A lower bound worked in full for the diazomethane radical cation (H₂CNN⁺), (3e, 3o)

The model geometry is planar C2v, with these bond lengths in Å: C–N1 1.33; N1–N2 1.12; each C–H 1.09. Angles: C–N1–N2 180°, H1–C–N1 117°. H is the Coulomb Hamiltonian of 3 electrons in the 3 natural orbitals of a ²B₁ CASSCF/cc-pVDZ solution, with 9 inner orbitals (7 a₁, 2 b₂) kept full.

Orbitals (C2v labels; main atomic weights):
1 (b₁): π(C–N1, N1–N2); N1 2p 58%, N2 2p 34%
2 (b₁): nonbonding π; C 2p 71%, N2 2p 27%
3 (b₁): π*(C–N1, N1–N2); N1 2p 40%, N2 2p 38%

With E_pq = Σ_σ a†_pσ a_qσ, and leaving out the constant energy of the nuclei and inner orbitals, H = Σ h_pq E_pq + ½ Σ (pq|rs)(E_pq E_rs − δ_qr E_ps). The integrals below, rounded to whole millihartrees (mEh), define this finite model, whose lower bounds say nothing about the continuum. Those not related to them by permutation symmetry are zero.
h₁₁ = −1834, h₂₂ = −1340, h₃₃ = −1272, h₁₂ = 32, h₁₃ = 115, h₂₃ = 109
(11|11) = 554, (22|22) = 448, (33|33) = 542, (11|22) = 371, (11|33) = 532, (22|33) = 399
(12|12) = 79, (13|13) = 140, (23|23) = 116
(11|12) = −45, (11|13) = −75, (11|23) = −81, (12|13) = −50, (12|22) = 34, (12|23) = 86, (12|33) = −41, (13|22) = 11, (13|23) = −30, (13|33) = −49, (22|23) = 46, (23|33) = −72

Enclose its lowest doublet energy E by a trial state and a certificate short enough to check.

Energy bounds are rounded outwards (lower ones down, upper ones up), and floors on eigenvalues and the certificate's constant are rounded down. Gaps come from the printed energies.

The determinant Φ with occupations |210⟩ has E₀ = 2h₁₁ + h₂₂ + (11|11) + 2(11|22) − (12|12) = −3791. These orthogonal functions have its spin:
E₃₁²Φ/2, with coupling to Φ (13|13) = 140, lies −2h₁₁ + 2h₃₃ − (11|11) + (33|33) − 2(11|22) + 2(22|33) + (12|12) − (23|23) = 1131 above it
E₃₂E₂₁Φ, with squared norm 2 and coupling to Φ h₁₃ + (11|13) + (12|23) + (13|22) = 137
E₂₁E₃₁Φ, with coupling to Φ (12|13) = −50
E₃₁E₃₂Φ, with coupling to Φ (13|23) = −30
On Φ and these, H − E₀ has the lower triangle [0; 140, 1131; 137, −95, 1307; −50, 83, −85, 969; −30, 20, −38, −86, 879]. The coefficients 1, −0.13, −0.1, 0.06, 0.04 give E ≤ −3791 − 38.1829/1.0421 ≤ −3827.64. Full CI, which is numerically exact, gives E ≤ −3832.837, so the correlation energy E₀ − E is 41.837 mEh.

On 3 electrons, H is a sum over pairs of K = (h + h′)/2 + v, where h and h′ act on the pair's two electrons and v is their repulsion. A doublet has on average 1.5 singlet and 1.5 triplet pairs. Each costs at least K's lowest eigenvalue for its spin (the D condition). The normalized pair 11 has 2×(−1834)/2 + 554 = −1280.0, and 12 has (−1834 − 1340)/2 + 371 ± 79. Here are K's blocks, as rounded lower triangles, each with a floor on its eigenvalues that was proved by exact elimination.
Singlet 11, 12, 13, 22, 23, 33: [−1280.0; −41.0, −1137.0; −24.7, −76.5, −881.0; 79.0, 70.7, 121.6, −892.0; −70.7, 154.5, −55.0, 142.1, −791.0; 140.0, −42.4, 12.0, 116.0, −24.7, −730.0] ≥ −1346.2
Triplet 12, 13, 23: [−1295.0; 23.5, −1161.0; 17.5, 5.0, −1023.0] ≥ −1300.0
So E ≥ −1.5×1346.2 − 1.5×1300.0 = −3969.3, a gap of 326% of the correlation energy.

Holes give the Q condition. The full shell has the Fock elements F₁₁ = −1834 + 554 + 2×371 − 79 + 2×532 − 140 = 307, F₂₂ = −1340 + 448 + 2×371 − 79 + 2×399 − 116 = 453, F₃₃ = −1272 + 542 + 2×532 − 140 + 2×399 − 116 = 876, F₁₂ = −31, F₁₃ = −73 and F₂₃ = −29, and the energy tr(h + F) = −2810. Its 3 holes have −F for h and the same repulsion, and form 1.5 singlet and 1.5 triplet pairs.
Singlet 11, 12, 13, 22, 23, 33: [247.0; −41.7, 70.0; −54.4, −116.5, 80.5; 79.0, 70.0, 121.6, −5.0; −70.7, 133.5, −55.5, 85.6, −149.5; 140.0, −42.4, −17.7, 116.0, −81.3, −334.0] ≥ −431.0
Triplet 12, 13, 23: [−88.0; −16.5, −199.5; 38.5, 4.5, −381.5] ≥ −386.7
So E ≥ −2810 − 1.5×431.0 − 1.5×386.7 ≥ −4036.6, a gap of 487%.

Subtracting squares first does better. Let γ_pq = ⟨E_pq⟩ and Γ_pq,rs = Σ_στ ⟨a†_pσ a†_qτ a_sτ a_rσ⟩ = Γ_qp,sr = Γ_rs,pq in a real state, so that ⟨H⟩ = Σ h_pq γ_pq + ½ Σ (pr|qs) Γ_pq,rs. ‖B‖² is ⟨B†B⟩ summed over any spin components, and P†_pq = a†_p↑a†_q↓ + a†_q↑a†_p↓ (one term if p = q).
s₁ = ‖P†₁₃ − 0.34P†₁₂ − 0.07P†₂₃ − 0.05P†₁₁‖² = 2.2435 − 1.1181γ₁₁ − 0.1205γ₂₂ − 1.0049γ₃₃ + 0.106γ₁₂ + 0.0524γ₁₃ + 0.68γ₂₃ + 0.00125Γ₁₁,₁₁ + 0.1156Γ₁₂,₁₂ + 0.1156Γ₁₂,₂₁ + Γ₁₃,₁₃ + Γ₁₃,₃₁ + 0.0049Γ₂₃,₂₃ + 0.0049Γ₂₃,₃₂ + 0.034Γ₁₁,₁₂ − 0.1Γ₁₁,₁₃ + 0.007Γ₁₁,₂₃ − 0.68Γ₁₂,₁₃ + 0.0476Γ₁₂,₂₃ − 0.68Γ₁₂,₃₁ + 0.0476Γ₁₂,₃₂ − 0.14Γ₁₃,₂₃ − 0.14Γ₁₃,₃₂
s₂ = ‖P†₁₁ − 0.25P†₁₂ + 0.18P†₃₃ − 0.11P†₂₃‖² = 1.1816 − 1.0625γ₁₁ − 0.0746γ₂₂ − 0.0445γ₃₃ + 0.5γ₁₂ − 0.055γ₁₃ + 0.0396γ₂₃ + 0.5Γ₁₁,₁₁ + 0.0625Γ₁₂,₁₂ + 0.0625Γ₁₂,₂₁ + 0.0121Γ₂₃,₂₃ + 0.0121Γ₂₃,₃₂ + 0.0162Γ₃₃,₃₃ − 0.5Γ₁₁,₁₂ − 0.22Γ₁₁,₂₃ + 0.18Γ₁₁,₃₃ + 0.055Γ₁₂,₂₃ + 0.055Γ₁₂,₃₂ − 0.09Γ₁₂,₃₃ − 0.0396Γ₂₃,₃₃
s₃ = ‖P†₁₂ + 0.27P†₁₁ + 0.21P†₂₃ + 0.02P†₃₃‖² = 2.1615 − 1.0729γ₁₁ − 1.0441γ₂₂ − 0.0445γ₃₃ − 0.54γ₁₂ − 0.42γ₁₃ − 0.0084γ₂₃ + 0.03645Γ₁₁,₁₁ + Γ₁₂,₁₂ + Γ₁₂,₂₁ + 0.0441Γ₂₃,₂₃ + 0.0441Γ₂₃,₃₂ + 0.0002Γ₃₃,₃₃ + 0.54Γ₁₁,₁₂ + 0.1134Γ₁₁,₂₃ + 0.0054Γ₁₁,₃₃ + 0.42Γ₁₂,₂₃ + 0.42Γ₁₂,₃₂ + 0.04Γ₁₂,₃₃ + 0.0084Γ₂₃,₃₃
s₄ = ‖P†₂₂ + 0.32P†₁₁ + 0.06P†₃₃‖² = 1.106 − 0.1024γ₁₁ − γ₂₂ − 0.0036γ₃₃ + 0.0512Γ₁₁,₁₁ + 0.5Γ₂₂,₂₂ + 0.0018Γ₃₃,₃₃ + 0.32Γ₁₁,₂₂ + 0.0192Γ₁₁,₃₃ + 0.06Γ₂₂,₃₃
s₅ = ‖P†₁₂ + 0.36P†₁₃ + 0.21P†₂₃ + 0.14P†₁₁‖² = 2.367 − 1.1492γ₁₁ − 1.0441γ₂₂ − 0.1737γ₃₃ − 0.4312γ₁₂ − 0.5208γ₁₃ − 0.72γ₂₃ + 0.0098Γ₁₁,₁₁ + Γ₁₂,₁₂ + Γ₁₂,₂₁ + 0.1296Γ₁₃,₁₃ + 0.1296Γ₁₃,₃₁ + 0.0441Γ₂₃,₂₃ + 0.0441Γ₂₃,₃₂ + 0.28Γ₁₁,₁₂ + 0.1008Γ₁₁,₁₃ + 0.0588Γ₁₁,₂₃ + 0.72Γ₁₂,₁₃ + 0.42Γ₁₂,₂₃ + 0.72Γ₁₂,₃₁ + 0.42Γ₁₂,₃₂ + 0.1512Γ₁₃,₂₃ + 0.1512Γ₁₃,₃₂

In ⟨H⟩ − 189.3s₁ − 342.1s₂ − 68.4s₃ − 205.5s₄ − 54s₅, these coefficients change:
constant: −2.2435×189.3 − 1.1816×342.1 − 2.1615×68.4 − 1.106×205.5 − 2.367×54 ≥ −1331.87
γ₁₁: −1834 + 1.1181×189.3 + 1.0625×342.1 + 1.0729×68.4 + 0.1024×205.5 + 1.1492×54 ≈ −1102.38
γ₂₂: −1340 + 0.1205×189.3 + 0.0746×342.1 + 1.0441×68.4 + 205.5 + 1.0441×54 ≈ −958.37
γ₃₃: −1272 + 1.0049×189.3 + 0.0445×342.1 + 0.0445×68.4 + 0.0036×205.5 + 0.1737×54 ≈ −1053.39
γ₁₂: 64 − 0.106×189.3 − 0.5×342.1 + 0.54×68.4 + 0.4312×54 ≈ −66.9
γ₁₃: 230 − 0.0524×189.3 + 0.055×342.1 + 0.42×68.4 + 0.5208×54 ≈ 295.75
γ₂₃: 218 − 0.68×189.3 − 0.0396×342.1 + 0.0084×68.4 + 0.72×54 ≈ 115.18
Γ₁₁,₁₁: 277 − 0.00125×189.3 − 0.5×342.1 − 0.03645×68.4 − 0.0512×205.5 − 0.0098×54 ≈ 92.17
Γ₁₂,₁₂: 371 − 0.1156×189.3 − 0.0625×342.1 − 68.4 − 54 ≈ 205.34
Γ₁₂,₂₁: 79 − 0.1156×189.3 − 0.0625×342.1 − 68.4 − 54 ≈ −86.66
Γ₁₃,₁₃: 532 − 189.3 − 0.1296×54 ≈ 335.7
Γ₁₃,₃₁: 140 − 189.3 − 0.1296×54 ≈ −56.3
Γ₂₂,₂₂: 224 − 0.5×205.5 = 121.25
Γ₂₃,₂₃: 399 − 0.0049×189.3 − 0.0121×342.1 − 0.0441×68.4 − 0.0441×54 ≈ 388.54
Γ₂₃,₃₂: 116 − 0.0049×189.3 − 0.0121×342.1 − 0.0441×68.4 − 0.0441×54 ≈ 105.54
Γ₃₃,₃₃: 271 − 0.0162×342.1 − 0.0002×68.4 − 0.0018×205.5 ≈ 265.07
Γ₁₁,₁₂: −90 − 0.034×189.3 + 0.5×342.1 − 0.54×68.4 − 0.28×54 ≈ 22.56
Γ₁₁,₁₃: −150 + 0.1×189.3 − 0.1008×54 ≈ −136.51
Γ₁₁,₂₂: 79 − 0.32×205.5 = 13.24
Γ₁₁,₂₃: −100 − 0.007×189.3 + 0.22×342.1 − 0.1134×68.4 − 0.0588×54 ≈ −36.99
Γ₁₁,₃₃: 140 − 0.18×342.1 − 0.0054×68.4 − 0.0192×205.5 ≈ 74.11
Γ₁₂,₁₃: −162 + 0.68×189.3 − 0.72×54 ≈ −72.16
Γ₁₂,₂₃: 172 − 0.0476×189.3 − 0.055×342.1 − 0.42×68.4 − 0.42×54 ≈ 92.77
Γ₁₂,₃₁: −100 + 0.68×189.3 − 0.72×54 ≈ −10.16
Γ₁₂,₃₂: 22 − 0.0476×189.3 − 0.055×342.1 − 0.42×68.4 − 0.42×54 ≈ −57.23
Γ₁₂,₃₃: −60 + 0.09×342.1 − 0.04×68.4 ≈ −31.95
Γ₁₃,₂₃: −82 + 0.14×189.3 − 0.1512×54 ≈ −63.66
Γ₁₃,₃₂: −60 + 0.14×189.3 − 0.1512×54 ≈ −41.66
Γ₂₂,₃₃: 116 − 0.06×205.5 = 103.67
Γ₂₃,₃₃: −144 + 0.0396×342.1 − 0.0084×68.4 ≈ −131.03
Sharing each, unrounded, among its equal moments gives new integrals, and a new K.
Singlet 11, 12, 13, 22, 23, 33: [−918.04; −7.70, −911.70; 8.03, −12.36, −798.48; 13.24, 24.43, 121.62, −715.87; −26.16, 91.70, −69.39, 105.78, −511.81; 74.11, −22.59, 35.27, 103.67, −51.93, −523.24] ≥ −932.18
Triplet 12, 13, 23: [−738.37; −2.20, −685.88; 1.06, −27.72, −722.88] ≥ −738.48
So E ≥ −1331.87 − 1.5×932.18 − 1.5×738.48 = −3837.86, a gap of 12%, and with the short trial state −3837.86 ≤ E ≤ −3827.64.

What each square buys, with the weights optimized afresh each time:
square | E ≥ with those up to it | E ≥ with all but it
s₁ | −3949.3 | −3870.4
s₂ | −3939.9 | −3914.9
s₃ | −3859.7 | −3860.3
s₄ | −3844.7 | −3859.7
s₅ | −3837.9 | −3844.7

A semidefinite program over all squares of aa, a†a† and a†a (DQG) certifies −3834.640 (a gap of 4.3%, in 0.01 s). Adding T1 and T2′, the sums of two squares of cubic operators whose three-electron terms cancel, gives −3832.838 (exact but for rounding).